Ground-state energy of soft matter in 3 dimensions with the flat-topped repulsion exp(−(r/0.9)⁵)

Identical classical particles lie in 3 dimensions at mean density 1, with the pair energy v(r) = exp(−(r/0.9)⁵). They may coincide. Bound e₀, the infimum of the energy per particle e over all periodic configurations, with any cell and any number of particles in it.

Bounds are rounded outwards (lower ones down, upper ones up). Unless stated otherwise, gaps come from the printed bounds.

Poisson summation gives, for any smooth and rapidly falling radial h,
e = [ĥ(0) − h(0)]/2 + ½ Σ n (v − h)(r) + ½ Σ m ĥ(k),
where n is the mean number of partners at distance r, m ≥ 0 is the Bragg intensity at |k| > 0 (1 for each reciprocal vector of a lattice), and transforms use exp(−2πik·x). The first term is Cohn and Kumar's bound if h ≤ v and ĥ ≥ 0. Numerically v̂(0) = 2.728, and v̂ dips to −0.12 at k = 1.01, so h = v isn't allowed. The bcc crystal has its first Bragg shell at 1.122, and putting that at the dip would take (1.122/1.01)³ = 1.4 particles per site.

The best trial crystal from a wider scan, and four of its rivals, with each pair on a site costing v(0) = 1. Both v and e use the unrounded r, and e covers all shells, with the tail bounded.
crystal | per site | first three r (n) on other sites | v(r) | e, at most
fcc | 1 | 1.122 (12), 1.587 (6), 1.944 (24) | 0.0489, 3.9×10⁻⁸, <10⁻¹² | 0.2936
ideal hcp | 1 | 1.122 (12), 1.587 (6), 1.833 (2) | 0.0489, 3.9×10⁻⁸, <10⁻¹² | 0.294
bcc | 1 | 1.091 (8), 1.26 (6), 1.782 (12) | 0.0729, 0.00462, <10⁻¹² | 0.306
fcc | 2 | 1.414 (24), 2 (12), 2.449 (48) | 6.91×10⁻⁵, <10⁻¹², <10⁻¹² | 0.501
ideal hcp | 2 | 1.414 (24), 2 (12), 2.309 (4) | 6.91×10⁻⁵, <10⁻¹², <10⁻¹² | 0.501
Thick alternating slabs of two crystals do better: fcc with 2 per site (volume 0.68 per particle, e ≤ 0.5779) and fcc with 1 per site (volume 1.09 per particle, e ≤ 0.1842). The lever rule gives them 9/41 and 32/41 of the particles, so e₀ ≤ 0.2707.

A certificate of degree 3. With x = 0.8πr² and y = πk²/0.8, the transform takes x, x², x³ times e⁻ˣ to 1.5 − y, 3.75 − 5y + y², 13.125 − 26.25y + 10.5y² − y³ times 0.8^(−3/2) e⁻ʸ. So
h = (0.998 + 0.135x + 0.072x² − 0.0399x³) e⁻ˣ has
ĥ = 0.8^(−3/2) (0.9468125 + 0.552375y − 0.34695y² + 0.0399y³) e⁻ʸ.
Interval arithmetic proves h ≤ v and ĥ ≥ 0. It's nearly tight at r = 0 (v = 1.000, h = 0.9980), r = 1.21 (v = 0.01237, h = 0.01215) and k = 1.12 (ĥ = 0.00018). With ĥ(0) = 1.3232 it gives e₀ ≥ 0.16.

Higher degrees, verified in the same way, with the best of five widths. Gaps are relative to the upper bound. The shells (uncertified) are the first with a weight over 0.001 in the relaxed optimum, the cheapest n, m ≥ 0 that obey Poisson's formula to that degree. No configuration need have them.
degree | x/πr² | r (n) | k (m) | lower bound | gap | seconds (for that width)
3 | 0.8 | 0 (0.13), 1.213 (17) | 1.12 (15.4) | 0.165 | 39% | 0.05
7 | 0.8 | 0 (0.19), 1.213 (16.2), 2.043 (41.5) | 1.079 (13.6), 1.826 (37.4) | 0.1904 | 30% | 0.07
15 | 0.8 | 0 (0.2), 1.213 (16.1), 1.991 (30.6) | 1.075 (13.4), 1.764 (25.6) | 0.1931 | 29% | 0.09
27 | 1.2 | 0 (0.2), 1.213 (16.1), 1.988 (29.9) | 1.075 (13.4), 1.76 (24.9) | 0.1932 | 29% | 0.1
41 | 1.2 | 0 (0.2), 1.213 (16.1), 1.988 (29.8) | 1.075 (13.4), 1.761 (24.9) | 0.1932 | 29% | 0.2
So 0.1932 ≤ e₀ ≤ 0.2707.

The gap, from unrounded values, shell by shell in the best trial state (within a slab, m is multiplied by its density):
crystal, per site | shell | n or m | share of gap
fcc, 2 | r = 0 | 1 | under 0.1%
fcc, 2 | r = 1.244 | 24 | 2.3%
fcc, 2 | k = 0.985 | 11.8 | 8.8%
fcc, 2 | k = 1.137 | 8.82 | 1.5%
fcc, 1 | r = 1.155 | 12 | 25.0%
fcc, 1 | r = 1.634 | 6 | 12.1%
fcc, 1 | k = 1.06 | 7.34 | 0.4%
fcc, 1 | k = 1.224 | 5.5 | 10.7%
The density difference between the slabs, which is intensity near k = 0, supplies 34.8%. Farther shells supply 4.4%.

The last h also proves e₀ ≥ 0.6932ρ − 0.5 at every density ρ. If no two particles are closer than r₀, h ≤ v is only needed beyond it, and degree 41 gives e ≥ 0.2136 for r₀ = 0.3, e ≥ 0.2405 for r₀ = 0.5 and e ≥ 0.2499 for r₀ = 0.7. That isn't enough to prove that particles must cluster.

The relaxed optimum ignores that particles are indivisible. Its shells, unrounded, give the count X in a random ball of volume 1.3 the variance 0.196, but an integer with that mean has at least 0.21. Averaging (X − 1)(X − 2) ≥ 0 gives Yamada's condition Σ n γ(r) ≥ 0.6, where γ is the overlap of two such windows, which ends at r = 1.354. So h + λγ ≤ v adds 0.3λ to the bound. With λ ≈ 0.74 and a new h of degree 41, 0.1982 ≤ e₀ ≤ 0.2707, which closes 6.5% of the gap. The first shells move to r (n) = 0 (0.22), 1.216 (16.3), 1.992 (30.2), 2.389 (28.9).